Two coupled potential curves

(a) A particle on the line with two internal states has H = −d²/dx² + [[V₁, C], [C, V₂]] (ħ²/2m = 1), with V₁ = 4x², V₂ = 4x² − 6x + 4 and C = 3. Enclose its lowest energy E₀.
(b) As in (a), with C = 5.

Bounds are rounded outwards (lower ones down, upper ones up). Gaps and percentages come from the rounded numbers as printed.

(a) Each channel obeys −d²/dx² ≥ W′ − W² with a W of its own. So with Uᵢ = Vᵢ + Wᵢ′ − Wᵢ², H ≥ E if U₁ > E and (U₁ − E)(U₂ − E) ≥ C² everywhere.

The uncoupled oscillators' W₁ = 2x and W₂ = 2x − 3/2 give the constants 2 and 15/4, so E₀ ≥ 23/8 − √((7/8)² + 9) = −1/4 = −0.25.

Take W₁ = W₂ = 5x/3 − 5/12, and E = −1/6. Then
  U₁ − E = 11x²/9 + 25x/18 + 239/144 = (11/9)(x + 25/44)² + 167/132
  U₂ − E = 11x²/9 − 83x/18 + 815/144
  (U₁ − E)(U₂ − E) − C² = 121x⁴/81 − 319x³/81 + 61x²/24 + 269x/1296 + 8161/20736 = (121/81)(x² − 29x/22 − 1/16)² + (43/324)(x − 25/172)² + 85805/222912
so E₀ ≥ −1/6 > −0.167.

Upper bound. Put exp(−a(x − bᵢ)²/2) in channel i, with overlap exp(−a(b₁ − b₂)²/4). For a = 11/6, b₁ = 1/6 and b₂ = 1/2, the channels' energies are 11/12 + 12/11 + 1/9 = 839/396 and 11/12 + 12/11 + 2 = 529/132, and their coupling is 3e^(−11/216). So E₀ ≤ 1213/396 − √((17/18)² + 9e^(−11/108)) < 0.060.

So −0.167 ≤ E₀ ≤ 0.060, a gap of 13% of the height above the lower adiabatic curve's minimum (1.81). Numerically (uncertified) E₀ ≈ 0.0554. On the same scale the lower bounds −0.250 and −0.167 miss it by 17% and 12%, and the upper by 0.25%.

(b) The uncoupled oscillators' W₁ = 2x and W₂ = 2x − 3/2 give the constants 2 and 15/4, so E₀ ≥ 23/8 − √((7/8)² + 25) = 23/8 − √1649/8 > −2.201.

Take W₁ = W₂ = 7x/4 − 1/2, and E = −31/16. Then
  U₁ − E = 15x²/16 + 7x/4 + 55/16 = (15/16)(x + 14/15)² + 629/240
  U₂ − E = 15x²/16 − 17x/4 + 119/16
  (U₁ − E)(U₂ − E) − C² = 225x⁴/256 − 75x³/32 + 353x²/128 − 51x/32 + 145/256 = (225/256)x²(x − 4/3)² + (153/128)(x − 2/3)² + 9/256
so E₀ ≥ −31/16 > −1.938.

For a = 19/10, b₁ = 1/5 and b₂ = 2/5, the channels' energies are 19/20 + 20/19 + 4/25 = 4109/1900 and 19/20 + 20/19 + 56/25 = 8061/1900, and their coupling is 5e^(−19/1000). So E₀ ≤ 1217/380 − √((26/25)² + 25e^(−19/500)) < −1.812.

So −1.938 ≤ E₀ ≤ −1.812, a gap of 6.8% of the height above the lower adiabatic curve's minimum (1.84). Numerically (uncertified) E₀ ≈ −1.8155. On the same scale the lower bounds −2.201 and −1.938 miss it by 21% and 6.7%, and the upper by 0.19%.